Gap of a frustration-free condensate with 4 modes

N bosons with annihilators a, b, c, d have the Hamiltonian H/N, where H = B₁†B₁ + B₂†B₂ + B₃†B₃ + B₄†B₄ + B₅†B₅ + B₆†B₆ + B₇†B₇ and
B₁ = a² − d²
B₂ = ab − 2cd
B₃ = ab − 2d²
B₄ = ac − c²
B₅ = ac − d²
B₆ = b² − 4d²
B₇ = bc − 2d²
Bound the least nonzero level Δ as N → ∞.

All bounds are rounded outwards (lower ones down, upper ones up). The percentage width comes from the printed bounds.

H is a sum of positive terms hᵢⱼ, one for each pair of particles. On monomials in the creation operators it acts by differentiation, and is an integer matrix. Two particles: H = [[2,0,0,0,0,0,0,−2], [0,2,0,0,0,0,−2,−4], [0,0,2,0,0,−2,0,−2], [0,0,0,2,0,0,0,−8], [0,0,0,0,1,0,0,−4], [0,0,−1,0,0,2,0,0], [0,−2,0,0,0,0,4,0], [−2,−2,−1,−8,−2,0,0,52]] on a²,ab,ac,b²,bc,c²,cd,d²; and H = 0 on any other pair. So a pair term has norm at most 53.662.

Upper bounds. A condensate φ on which every B vanishes has zero energy. Move one boson to an eigenvector of the weighted sum of ∇B∇Bᵀ/|φ|². That state is an eigenstate of H/N up to an error of order 1/√N, so each nonzero eigenvalue x is at least Δ. For example, by amplitudes a:b:c:d,
1:2:1:1 has [[14,4,−4,−18], [4,19,0,−42], [−4,0,10,−6], [−18,−42,−6,108]]/7, x(49x³ − 1057x² + 3084x − 2196) = 0, so Δ ≤ 1.1189.

Lower bounds. H² sums products of pair terms that coincide (≥ 0), share one particle (T) or are disjoint (R ≥ 0). If T + tR ≥ κH for n particles and some fixed t, averaging over the n-subsets of N particles gives T + tR(n − 3)/(N − 3) ≥ κH(N − 2)/(n − 2). For large N the left side is at most H², so Δ ≥ κ/(n − 2).

Lower bounds on Δ as n grows. Knabe's version uses only the n-particle gap ε and the pair term's norm, and the other columns are κ/(n − 2):
n | largest matrix | gap ε of H ≥ | Knabe (ε − 53.662)/(n − 2) | t = 0 | t = 1 | t = 100 | seconds
3 | 20 | 0.5767 | none | fails (≈ −13) | fails (≈ −13) | fails (≈ −13) | 0.02
4 | 35 | 1.666 | none | fails (≈ −5.6) | fails (≈ −5.1) | fails (≈ −0.16) | 0.03
5 | 56 | 3.138 | none | fails (≈ −3.2) | fails (≈ −2.5) | 1.082 | 0.04
7 | 120 | 6.394 | none | fails (≈ −1.4) | fails (≈ −0.20) | 1.1117 | 0.06
10 | 286 | 9.904 | none | fails (≈ −0.34) | 0.891 | 1.1160 | 0.3

So 1.1160 ≤ Δ ≤ 1.1189, a width of 0.26% of the upper bound. A worst state (uncertified) at n = 10, t = 100 has mean composition 15:54:18:13%, against 14.3:57.1:14.3:14.3% for the best condensate above.